Cluster expansion of a lattice gas on the spinel cation lattice: how to share the energy among clusters

The infinite spinel cation lattice has sites (1,1,−3), (3,−1,−1) of type A and (0,0,0), (2,2,0), (2,0,2), (0,2,2) of type B, repeated with periods (4,4,0), (4,0,4) and (0,4,4), with metric R² = x² + y² + z². Each site has an occupation n = 0 or 1, and H = Σ V nᵢnⱼ + Σ W nᵢnⱼnₖ + Σ Y nᵢnⱼnₖnₗ − Σ μ nᵢ, counting each pair once, with couplings labelled by symmetry class. W acts on every image of the equilateral triangle (0,0,0), (2,2,0), (2,0,2) (4/3 per site). Y acts on every image of the regular tetrahedron (0,0,0), (2,2,0), (2,0,2), (0,2,2) (1/3 per site).

class | R² | example | pairs per site
1 | 8 | (0,0,0) to (2,2,0), B–B | 2
2 | 11 | (−3,1,1) to (0,0,0), A–B | 4

Bound the ground-state energy per site, E₀, for (V₁, V₂, W, Y, μ) = (3, 1, −1, −1, 4), (8, −1, −2, −1, 3) and (5, −4, 2, −2, 8).

With spatial averages θ = ⟨n⟩, P = ⟨nᵢnⱼ⟩, T = ⟨nᵢnⱼnₖ⟩ and U = ⟨nᵢnⱼnₖnₗ⟩, the energy per site is E = 2V₁P₁ + 4V₂P₂ + (4/3)WT + (1/3)YU − (1/3)μθ_A − (2/3)μθ_B. If a cluster's energy ε averages to E over its symmetry images, then E₀ ≥ min ε. Equal shares divide each coefficient by the number of such terms in the cluster. Optimized shares, from a linear program, move weight between terms that are congruent under the lattice's symmetries. Consistent marginals also allow differences of congruent products that are not in H, which average to zero too. Every bound is checked exactly on all states. The clusters need not be nested, and a site's letter also stands for its value.

sites | cluster | terms in θ_A, θ_B, P₁, P₂, T, U | states up to symmetry
8 | a (3,−1,−1), b (−1,3,−1), c (0,0,0), d (2,2,0), e (2,0,2), f (0,2,2), g (−1,−1,3), k (3,3,3) | 4, 4, 6, 12, 4, 1 | 35
9 | a (−3,−3,−3), b (0,−2,−2), c (−2,0,−2), d (−2,−2,0), e (0,0,0), f (2,2,0), g (2,0,2), k (0,2,2), l (3,3,3) | 2, 7, 12, 6, 8, 2 | 92
10 | a (1,1,−3), b (0,−2,−2), c (−2,0,−2), d (−2,−2,0), e (0,0,0), f (2,2,0), g (1,−3,1), k (−3,1,1), l (2,0,2), m (0,2,2) | 3, 7, 12, 12, 8, 2 | 240
13 | a (1,1,−3), b (0,−2,−2), c (−2,0,−2), d (3,−1,−1), e (−1,3,−1), f (−2,−2,0), g (0,0,0), k (2,2,0), l (1,−3,1), m (−3,1,1), o (2,0,2), p (0,2,2), r (−1,−1,3) | 6, 7, 12, 24, 8, 2 | 860

The 8-site cluster can be checked by hand. The table below lists its states up to symmetry, with their sums of the terms in θ_A, θ_B, P₁, P₂, T, U, and their energies.
For (3, 1, −1, −1, 4), equal shares for (θ_A, θ_B, P₁, P₂, T, U) are (−1/3, −2/3, 1, 1/3, −1/3, −1/3), which gives ε₁ ≥ −4/3.
For (8, −1, −2, −1, 3), equal shares are (−1/4, −1/2, 8/3, −1/3, −2/3, −1/3), which gives ε₂ ≥ −5/2.
For (5, −4, 2, −2, 8), equal shares are (−2/3, −4/3, 5/3, −4/3, 2/3, −2/3), which gives ε₃ ≥ −13.

abcdefgk | sums of its terms | 3ε₁ | 12ε₂ | 3ε₃
00000000 | 0, 0, 0, 0, 0, 0 | 0 | 0 | 0
00000001 | 1, 0, 0, 0, 0, 0 | −1 | −3 | −2
00000011 | 2, 0, 0, 0, 0, 0 | −2 | −6 | −4
00000100 | 0, 1, 0, 0, 0, 0 | −2 | −6 | −4
00000101 | 1, 1, 0, 1, 0, 0 | −2 | −13 | −10
00000111 | 2, 1, 0, 2, 0, 0 | −2 | −20 | −16
00001100 | 0, 2, 1, 0, 0, 0 | −1 | 20 | −3
00001101 | 1, 2, 1, 2, 0, 0 | 0 | 9 | −13
00001111 | 2, 2, 1, 4, 0, 0 | 1 | −2 | −23
00010010 | 1, 1, 0, 0, 0, 0 | −3 | −9 | −6
00010011 | 2, 1, 0, 1, 0, 0 | −3 | −16 | −12
00010110 | 1, 2, 1, 1, 0, 0 | −1 | 13 | −9
00010111 | 2, 2, 1, 3, 0, 0 | 0 | 2 | −19
00011100 | 0, 3, 3, 0, 1, 0 | 2 | 70 | 5
00011101 | 1, 3, 3, 3, 1, 0 | 4 | 55 | −9
00011110 | 1, 3, 3, 2, 1, 0 | 3 | 59 | −5
00011111 | 2, 3, 3, 5, 1, 0 | 5 | 44 | −19
00110011 | 2, 2, 1, 2, 0, 0 | −1 | 6 | −15
00110111 | 2, 3, 3, 4, 1, 0 | 4 | 48 | −15
00111100 | 0, 4, 6, 0, 4, 1 | 5 | 132 | 20
00111101 | 1, 4, 6, 3, 4, 1 | 7 | 117 | 6
00111111 | 2, 4, 6, 6, 4, 1 | 9 | 102 | −8
01000011 | 3, 0, 0, 0, 0, 0 | −3 | −9 | −6
01000111 | 3, 1, 0, 3, 0, 0 | −2 | −27 | −22
01001011 | 3, 1, 0, 2, 0, 0 | −3 | −23 | −18
01001111 | 3, 2, 1, 5, 0, 0 | 1 | −9 | −29
01011011 | 3, 2, 1, 4, 0, 0 | 0 | −5 | −25
01011111 | 3, 3, 3, 7, 1, 0 | 6 | 33 | −29
01111011 | 3, 3, 3, 6, 1, 0 | 5 | 37 | −25
01111111 | 3, 4, 6, 9, 4, 1 | 11 | 87 | −22
11000011 | 4, 0, 0, 0, 0, 0 | −4 | −12 | −8
11000111 | 4, 1, 0, 3, 0, 0 | −3 | −30 | −24
11001111 | 4, 2, 1, 6, 0, 0 | 1 | −16 | −35
11011111 | 4, 3, 3, 9, 1, 0 | 7 | 22 | −39
11111111 | 4, 4, 6, 12, 4, 1 | 13 | 72 | −36

For (3, 1, −1, −1, 4), take particles on type A and vacancies on type B. Its moments (θ_A, θ_B, P₁, P₂, T, U) are (1, 0, 0, 0, 0, 0), so E₀ ≤ −4/3. The table gives a lowest state of each cluster under equal shares, and its lower bounds. Gaps, in brackets, are relative to the ordering energy (a uniformly random configuration’s energy minus this one’s), 5/16 + 4/3 = 79/48. Consistent marginals gain nothing over optimized shares on these clusters. An entry “same” repeats the bound to its left.

sites | lowest state | equal | optimized
8 | 11000011 | −4/3 | same
9 | 100010001 | −12/7 (23%) | −4/3
10 | 1000001101 | −29/21 (2.9%) | −4/3
13 | 1001100011001 | −4/3 | same

So E₀ = −4/3. On 9 sites equal shares pick 100010001, which, averaged over the cluster's symmetries, gives ⟨e⟩ = 1 but ⟨b⟩ = 0, although these are congruent.

For (8, −1, −2, −1, 3), take particles only where x + y − z ≡ 3, 4, 5 mod 8 (6-site cell, space group R-3m). Its moments are (1, 1/4, 0, 1/4, 0, 0), so E₀ ≤ −5/2. Gaps, in brackets, are relative to the ordering energy, 55/48 + 5/2 = 175/48. Consistent marginals gain nothing over optimized shares on these clusters.

sites | lowest state | equal | optimized
8 | 11000111 | −5/2 | same
9 | 100100011 | −61/21 (11%) | −5/2
10 | 1001001101 | −18/7 (2.0%) | −5/2
13 | 1001110011011 | −18/7 (2.0%) | −5/2

So E₀ = −5/2.

For (5, −4, 2, −2, 8), take vacancies only where x + y + z ≡ 0 mod 8 (6-site cell, space group R-3m). Its moments are (1, 3/4, 1/2, 3/4, 1/4, 0), so E₀ ≤ −13. Gaps, in brackets, are relative to the ordering energy, −125/24 + 13 = 187/24. Consistent marginals gain nothing over optimized shares on these clusters.

sites | lowest state | equal | optimized
8 | 11011111 | −13 | same
9 | 111101111 | −123/7 (59%) | −13
10 | 1111011111 | −95/7 (7.3%) | −13
13 | 1111110111111 | −95/7 (7.3%) | −13

So E₀ = −13. On 9 sites equal shares pick 111101111, which gives ⟨be⟩ = 0 but ⟨bc⟩ = 1.

The linear programs for the two largest clusters took 0.1 s on 10 sites and 0.3 s on 13 sites.